Two spin-½ fermions in a triple well, in one dimension

Two spin-½ fermions (ħ = m = 1) move in the continuum on the whole line, in the potential v(x) = −2/cosh²(x + 2.25) − 2/cosh²(x + 0.25) − 2.5/cosh²(x − 2.25). They have the Rydberg-dressed repulsion w(r) = 0.5/[1 + (r/2)⁶]. E is the lowest singlet, and E′ the lowest triplet.

Bounds, including those on v and orbital energies, are rounded outwards (lower ones down, upper ones up). Gaps come from the printed numbers.

Cutting the line at ±7 with Neumann conditions can only lower E, and v ≥ −0.001 outside. With one or two particles out there, their repulsion dropped and the rest bounded as below, the energy is at least −1.814 − 0.001 = −1.815 or −2 × 0.001 = −0.002. So a lower bound for |x| < 7 holds on the whole line, up to −1.815.

Inside the cuts, orbitals 1 to 4 have energies of at least −1.814, −1.655, −1.175, −0.469. Dropping w gives E ≥ −2 × 1.814 = −3.628.

A preliminary trial state gives E ≤ −3.42. Bazley's inequality w ≥ P[P(w + c)⁻¹P]⁻¹P − c holds for any projection P and shift c > 0. If P keeps the orbital products with energy under the cutoff −3.42 + c, all others stay at or above −3.42, and a finite matrix gives the bound. For the orbitals (1,1) alone, ⟨w⟩ ≈ 0.302 would become 1/1.921 − 0.3 ≈ 0.221 at c = 0.3. The cutoff −3.12 keeps (1,1), (1,2) and (2,2), where 1/(w + 0.3) ≈ [[1.921, −0.076, −0.641], [−0.076, 1.452, 0.022], [−0.641, 0.022, 2.187]]. From unrounded entries and orbital energies, H becomes [[−3.349, 0.028, 0.169], [0.028, −3.078, 0.001], [0.169, 0.001, −3.102]], which gives −3.437. The best trial state's main configurations in the first eight orbitals have these uncertified weights.
orbitals | energy | in that matrix's lowest state | in the best trial state
(1,1) | −2 × 1.814 = −3.628 | 0.7926 | 0.7719
(2,2) | −2 × 1.655 = −3.310 | 0.2029 | 0.1971
(1,3) | −1.814 − 1.175 = −2.989 | left out | 0.0252
(1,2) | −1.814 − 1.655 = −3.469 | 0.0045 | 0.0045
(1,4) | −1.814 − 0.469 = −2.283 | left out | 0.0007
(3,3) | −2 × 1.175 = −2.350 | left out | 0.0003
all others | – | under 0.0005 | 0.0003

Rayleigh–Ritz with walls at ±7 gives upper bounds, and gaps are relative to w's effect, 0.202.
c | cutoff | Neumann states | lower | upper | gap | time
0.3 | −3.12 | 3 | −3.437 | −3.404 | 16% | 30 ms
1.5 | −1.92 | 8 | −3.4267 | −3.4253 | 0.69% | 20 ms
3 | −0.42 | 27 | −3.42620 | −3.42583 | 0.18% | 30 ms
10 | 6.58 | 148 | −3.4260878 | −3.4260809 | 0.0034% | 40 ms
So −3.4260878 ≤ E ≤ −3.4260809. Removing one particle leaves one particle in [−1.81332, −1.81331], costing 1.6127609 to 1.6127778.

The same method encloses the other state.
state | bound without w (inside the cuts) | main orbitals and weight | lower | upper | minus E
lowest triplet | −3.469 | (1,2), 98% | −3.3874944 | −3.3874882 | [0.0385865, 0.0385996]

Other repulsions give:
w | E | E′ − E
0.05/[1 + (r/2)⁶] | [−3.59748, −3.59746] | [0.13921, 0.13925]
0.125/[1 + (r/2)⁶] | [−3.55782, −3.55781] | [0.11320, 0.11322]
0.25/[1 + (r/2)⁶] | [−3.50264, −3.50262] | [0.07894, 0.07897]
0.75/[1 + (r/2)⁶] | [−3.37737, −3.37736] | [0.02002, 0.02005]